Adsorption–desorption dynamics of a lattice gas with excluded distances

Each site of an infinite chain is empty (0) or holds a particle (1). There may be no pair of particles at distance 3. A configuration's weight has a factor 1/3 for each particle, 1/2 for each pair of particles at distance 1 and 1/2 for each pair of particles at distance 2. A particle leaves at rate 1, and an empty site fills at the rate new weight/old weight. Bound the generator's gap Δ in equilibrium.

All bounds are rounded outwards (lower ones down, upper ones up), and the certificate's g − Σa is rounded down. The percentage width comes from the printed bounds, as does the percentage after “at least”, which is rounded down.

Minus the generator is H = Σhᵢ, where hᵢ flips site i (the dot), and is a projector times the sum g of its two rates:
context | 0 → 1 | 1 → 0 | g
000·000 | 1/3 | 1 | 4/3
000·010 000·100 001·000 010·000 | 1/6 | 1 | 7/6
000·110 001·100 010·010 011·000 | 1/12 | 1 | 13/12
Elsewhere its value is forced.
The moves connect all fillings of 4 or more sites, so only constants are invariant.

Path coupling gives Δ ≥ κ if a one-site difference between two copies always heals faster, by κ, than it spreads. It spreads to a neighbour at the difference of that neighbour's two flip rates. The worst contexts, one for each net rate:
context | healing rate | spreading rates at offsets −3,−2,−1,1,2,3 | net
000000·000101 | 4/3 | 1/3, 1/6, 1/6, 0, 1/12, 0 | 7/12
000000·000011 | 4/3 | 1/3, 1/6, 1/6, 1/6, 0, 0 | 1/2
000000·000100 | 4/3 | 1/3, 1/6, 1/6, 0, 1/12, 1/6 | 5/12
000000·000001 | 4/3 | 1/3, 1/6, 1/6, 1/6, 1/6, 0 | 1/3
000000·000000 | 4/3 | 1/3, 1/6, 1/6, 1/6, 1/6, 1/3 | 0
So it fails.

On 2 free sites (in parentheses) between fixed ones, the nonzero blocks of H are
000(00,01,10,11)000: [[4,−2,−2,0], [−6,7,0,−1], [−6,0,7,−1], [0,−6,−6,12]]/6, characteristic polynomial x(6x − 7)(18x² − 69x + 62), eigenvalues 0, 7/6, (23 − √33)/12, (23 + √33)/12
000(00,10)001 (and 1 more with this spectrum): [[1,−1], [−3,3]]/3, eigenvalues 0, 4/3
000(00,01)010 (and 7 more with this spectrum): [[1,−1], [−6,6]]/6, eigenvalues 0, 7/6
000(00,01,10,11)100 (and 1 more with this spectrum): [[4,−2,−2,0], [−12,13,0,−1], [−12,0,13,−1], [0,−12,−12,24]]/12, characteristic polynomial x(12x − 13)(36x² − 123x + 97), eigenvalues 0, 13/12, (41 − √129)/24, (41 + √129)/24
000(00,01)110 (and 7 more with this spectrum): [[1,−1], [−12,12]]/12, eigenvalues 0, 13/12

On 3 free sites, the slowest blocks of H are
000(000,001,100,101)010 (and 1 more with this spectrum): [[6,−2,−4,0], [−12,14,0,−2], [−12,0,13,−1], [0,−12,−12,24]]/12, characteristic polynomial x(144x³ − 684x² + 1028x − 495), eigenvalues 0, 1.10, 1.37, 2.28
000(000,001,010,011)100 (and 4 more with this spectrum): [[4,−2,−2,0], [−12,13,0,−1], [−12,0,13,−1], [0,−12,−12,24]]/12, characteristic polynomial x(12x − 13)(36x² − 123x + 97), eigenvalues 0, 13/12, (41 − √129)/24, (41 + √129)/24
000(000,001)110 (and 11 more with this spectrum): [[1,−1], [−12,12]]/12, eigenvalues 0, 13/12

A short certificate, checked exactly, is M = 0.45{h₁,h₂} + 0.05{h₂,h₃} + 0.5{h₃,h₄} + 0.5{h₁,h₃} + 0.5{h₂,h₄} + {h₁,h₄} + ΣᵢΣ_P aᵢ(P) g(P) Pᵢ ≥ 0, where h = Σg(P) P, with one projector P for each context:
context | g | a₁, a₂, a₃, a₄ | g − Σa
000·000 | 4/3 | 0.3, 0.03, 0.03, 0.3 | 0.673
000·010 | 7/6 | 0.29, 0, 0.01, 0.19 | 0.676
000·100 | 7/6 | 0.28, 0.05, −0.01, 0.17 | 0.676
000·110 | 13/12 | 0.28, −0.01, 0, 0.14 | 0.673
001·000 | 7/6 | 0.18, 0, 0.04, 0.27 | 0.676
001·100 | 13/12 | 0.2, 0, −0.02, 0.23 | 0.673
010·000 | 7/6 | 0.17, 0.01, 0, 0.31 | 0.676
010·010 | 13/12 | 0.2, 0.05, 0.05, 0.11 | 0.673
011·000 | 13/12 | 0.1, 0, 0, 0.31 | 0.673
The anticommutators have total weight 1 at each distance up to 3, as in H², and farther terms commute and have products ≥ 0. So the translates of M add up to at most H² − 0.673H, and Δ ≥ 0.673.

The transfer matrix on 000, 001, 010, 011, 100, 101, 110, 111 is [[12,4,0,0,0,0,0,0], [0,0,12,2,0,0,0,0], [0,0,0,0,12,2,0,0], [0,0,0,0,0,0,12,1], [12,0,0,0,0,0,0,0], [0,0,12,0,0,0,0,0], [0,0,0,0,12,0,0,0], [0,0,0,0,0,0,12,0]]/12. From 1296x⁸ − 1296x⁷ − 216x⁶ + 216x⁵ − 432x⁴ − 72x³ − 6x² + 12x + 1 = 0 its top eigenvalue is 1.228, with left vector (1, 0.2714, 0.2484, 0.03682, 0.2283, 0.03370, 0.03201, 0.002498) and right (1, 0.6849, 0.7451, 0.5763, 0.8141, 0.6067, 0.6628, 0.5396). Unrounded, these give P(0000) = 0.502239, P(0001) = 0.114653, P(0010) = 0.101563, P(0011) = 0.013090, P(0100) = 0.101563, P(0101) = 0.012613, P(0110) = 0.012259, P(0111) = 0.000832, P(1000) = 0.114653, P(1010) = 0.012613, P(1100) = 0.013090, P(1110) = 0.000832.

Upper bounds. A test function Σₓe^(ikx)uₓ gives Δ ≤ f/S, its Dirichlet form over its variance, per site. Below, [w] is 1 where the string w occurs and 0 elsewhere. For u = [0] at k = π, f sums probability × rate × |change|² over one direction of each move that contributes: (1→0) 0.1412 × 1 × 1. S is the Fourier sum of the covariances at all distances, and both come from unrounded values. The best few distinct bounds from each length of string, with k the best multiple of π/2 or π/3 for each u:
u | mean | covariance at distance 0, 1, … | k | S | f | Δ ≤
[0] | 0.859 | 0.121, −0.00601, −0.00649 | π | 0.1691 | 0.1412 | 0.836
[00] | 0.732 | 0.196, 0.0817, −0.0329 | π/3 | 0.4184 | 0.3687 | 0.882
[01] | 0.127 | 0.111, −0.0162, −0.00358 | π | 0.1810 | 0.1674 | 0.925
[000] | 0.617 | 0.236, 0.122, 0.0283 | π | 0.1228 | 0.1179 | 0.961
[010] | 0.114 | 0.101, −0.0130, −0.000423 | π | 0.168 | 0.142 | 0.846
[0010] | 0.102 | 0.0912, −0.0103, −0.0103, −0.0103 | π | 0.1216 | 0.1171 | 0.963
Optimizing u on 4, 5, 6, 7, 9 sites (4, 6, 9, 18, 50 parameters, 0.09 s) gives Δ ≤ 0.836, 0.834, 0.834, 0.830, 0.830 at k = π.

Lower bounds. Let εₘ be the least nonzero level of m consecutive terms with the worst fixed boundary. Terms more than 3 apart commute, so their products are ≥ 0, and ‖h‖ ≤ 4/3. Squaring the block and adding its translates, as Knabe did, then gives Δ ≥ (mεₘ − 3² × 4/3)/(m − 3), which no length below makes positive. More flexibly, a semidefinite program makes Σᵢⱼhᵢhⱼ/(m − |i − j|) − γΣhᵢ/m + Y⊗1 − 1⊗Y ≥ 0 on the block, where Y acts on the excited states of m − 1 terms, within each class of strings that they connect. Over all translates Y cancels and only distant products are missing, so H² ≥ γH and Δ ≥ γ.
m | largest matrix | εₘ ≥ | that boundary | unknowns in Y | γ | seconds
4 | 12 | 1 | 000…000 | 109 | 0.698 | 0.3
5 | 18 | 0.9458 | 000…000 | 341 | 0.714 | 0.4
6 | 27 | 0.9454 | 000…000 | 974 | 0.737 | 0.8
7 | 45 | 0.9274 | 000…000 | 2660 | 0.798 | 5
8 | 75 | 0.8934 | 000…000 | 7198 | 0.801 | 66
9 | 125 | 0.8912 | 000…000 | – | not run | 0.1

What mattered at m = 6. Each version of that inequality is limited by a worst block state (uncertified), whose products at distance 0, 1, … add up to about the best γ, in units of its energy. With Y = 0 it has 25, 1, 24, 24, 1, 25% of its energy on successive terms, whereas Y forces equal shares.
version | % of its energy in the leading contexts | products by distance | γ
Y = 0 | 000·000: 70, 000·010: 7, 010·000: 7, 000·100: 7, the rest: 9 | 1.281, 0.068, −0.186, −0.532, 0.002, 0.002 | 0.635
no products beyond distance 3 | 000·000: 62, 000·010: 9, 010·000: 9, 000·100: 8, the rest: 12 | 1.267, 0.070, −0.145, −0.485 | 0.707
full | 000·000: 63.8, 000·100: 8.6, 001·000: 8.6, 000·010: 8.2, the rest: 10.8 | 1.271, 0.059, −0.114, −0.483, 0.002, 0.003 | 0.737

So 0.801 ≤ Δ ≤ 0.830, a width of 3.5% of the upper bound. The level ε₉ exceeds Δ by at least 7.3%.